Density-matrix conditions for a C₁₀H₁₀ cation with one triangle in the Hubbard model

The neutral parent is C₁₀H₁₀, with the SMILES [CH2]C=C1C(C=C)=C1C([CH2])=C. Its 10 carbons, numbered in that order, have one π orbital each, and the 10 bonds are 1–2–3–4–5–6, 7–8–9, 3–7, 4–7 and 8–10. The Hamiltonian is H = −t Σ hᵢⱼ + U Σ nᵢ↑nᵢ↓, where hᵢⱼ = Σσ (c†ᵢσ cⱼσ + h.c.) hops along a bond. Here t = 1 and U = 4, so energies are in units of t.

We bound E₀, the lowest energy of this finite lattice model with nine π electrons and any spin, by minimizing ⟨H⟩ under conditions that every two-electron density matrix obeys. The dual solutions are verified in interval arithmetic.

Bounds are rounded outwards (lower ones down, upper ones up). Gaps, gains and their percentages come from the printed numbers.

The Hückel levels are −2.511, −1.524, −1.247, −0.759, 0, 0.445, 0.544, 1.294, 1.802 and 1.956, so nine free electrons leave an open shell, with one in the orbital at 0. The best determinant found gives E₀ ≤ −5.745 and a Lanczos vector of spin 1/2 over 52,920 determinants gives E₀ ≤ −7.079, a correlation energy of 1.334.

Averaged over spin rotations and the four permutations of the atoms that preserve H, the one- and two-electron density matrices have 1001 distinct entries, which fix ⟨H⟩ and are tied by ⟨Σnᵢ⟩ = 9 and ⟨c†c(Σnᵢ − 9)⟩ = 0. Condition D asks for ⟨A†A⟩ ≥ 0 for every combination A of products cc, which gives blocks of 55 singlet and 45 triplet pairs. Alone, it lets all 36 electron pairs take the ground state of two electrons with the one-body terms divided by 8. That energy is at least −0.5286 for a singlet and −0.5045 for a triplet, so E₀ ≥ 36×(−0.5286) = −19.0296. This puts 7.63 electrons in one orbital.

Q does the same for c†c†, and G for c†c less a constant, with 100 charge and 100 spin operators. T1 and T2 ask for ⟨A†A + AA†⟩ ≥ 0 with A made of ccc or of c†cc, in which three-electron terms cancel; T2 has 1000 spin-½ and 450 spin-3/2 operators. Symmetry splits the blocks further.

conditions | largest block | seconds | E₀ ≥ | gap/correlation energy
DQ | 28 | 1.0 | −9.452 | 178%
DG | 46 | 3.1 | −7.572 | 37%
DQG | 46 | 3.3 | −7.479 | 30%
DQG + T1 | 130 | 15 | −7.241 | 12%
DQG + T2 terms within a bond | 46 | 3.6 | −7.475 | 30%
DQG + T2 terms on any two atoms | 126 | 6.0 | −7.295 | 16%
DQG + T1 + T2 | 396 | 140 | −7.143 | 4.8%
DQG at Sᶻ = ½, without the spin average | 91 | 49 | −7.414 | 25%

The optima found violate the missing conditions by these lowest eigenvalues, for A with a unit vector of coefficients over distinct products of spin orbitals.

optimum | Q (singlet, triplet) | G (charge, spin) | T1 (spin ½, 3/2) | T2 (spin ½, 3/2)
D | −3.2, −3.2 | −7.9, −27 | −3.3, −3.3 | −27, −27
DQ | imposed | −0.48, −0.51 | −0.13, −0.071 | −0.63, −0.54
DG | −0.064, −0.0018 | imposed | −0.072, −0.044 | −0.11, −0.065
DQG | imposed | imposed | −0.053, −0.042 | −0.079, −0.057
DQG + T1 | imposed | imposed | imposed | −0.016, −0.019

A most violated T2 operator at the DQG optimum has 1%, 55% and 44% of its weight on one, two and three atoms. Of the 0.336 that T1 and T2 gain together, T1 alone brings 71% and T2 within bonds 1%. Taking one block out of DQG lowers its unrounded bound by 0.316 for G's spin block, 0.273 for D's singlets, 0.093 for Q's singlets, 0.071 for G's charge block and 0.007 for D's triplets, and by under 0.001 for Q's triplets. Some of the uncertified optimal moments compare with the symmetry-averaged trial state's as follows.

moment | DQ | DQG | all five | trial state
⟨n₁⟩ | 0.923 | 0.936 | 0.948 | 0.950
⟨n₂⟩ | 0.939 | 0.940 | 0.951 | 0.954
⟨n₃⟩ | 0.831 | 0.814 | 0.775 | 0.763
⟨n₇⟩ | 0.826 | 0.812 | 0.774 | 0.761
⟨n₈⟩ | 0.933 | 0.928 | 0.955 | 0.961
⟨n₁↑n₁↓⟩ | 0.028 | 0.051 | 0.060 | 0.062
⟨n₂↑n₂↓⟩ | 0.039 | 0.078 | 0.087 | 0.088
⟨n₃↑n₃↓⟩ | 0.015 | 0.054 | 0.069 | 0.071
⟨n₇↑n₇↓⟩ | 0.015 | 0.053 | 0.067 | 0.070
⟨n₈↑n₈↓⟩ | 0.046 | 0.087 | 0.105 | 0.110
⟨h₁₂⟩ | 1.530 | 1.286 | 1.328 | 1.354
⟨h₂₃⟩ | 0.775 | 0.800 | 0.734 | 0.698
⟨h₃₄⟩ | 0.959 | 0.947 | 1.031 | 1.057
⟨h₃₇⟩ | 1.007 | 0.964 | 1.031 | 1.063
⟨h₇₈⟩ | 0.703 | 0.757 | 0.723 | 0.673
⟨S₁·S₂⟩ | −1.128 | −0.506 | −0.525 | −0.542
⟨S₂·S₃⟩ | −0.285 | −0.168 | −0.113 | −0.090
⟨S₃·S₄⟩ | −0.389 | −0.179 | −0.177 | −0.177
⟨S₃·S₇⟩ | −0.426 | −0.187 | −0.176 | −0.179
natural occupation 4 | 1.858 | 1.604 | 1.644 | 1.686
natural occupation 5 | 0.890 | 0.908 | 0.981 | 1.000
natural occupation 6 | 0.142 | 0.310 | 0.289 | 0.273

As U varies, the first three rungs give these lower bounds.

U | best determinant | trial spin | E₀ ≤ | DQ | DG | DQG | last gap/correlation energy
−4 | −21.490 | 1/2 | −22.670 | −144.912 | −24.135 | −24.041 | 116%
1 | −10.173 | 1/2 | −10.345 | −10.861 | −10.396 | −10.386 | 24%
2 | −8.328 | 1/2 | −8.969 | −10.201 | −9.138 | −9.104 | 21%
4 | −5.745 | 1/2 | −7.079 | −9.452 | −7.572 | −7.479 | 30%
8 | −3.650 | 1/2 | −5.234 | −8.777 | −6.369 | −6.123 | 56%
16 | −2.566 | 1/2 | −3.965 | −8.300 | −5.765 | −5.345 | 99%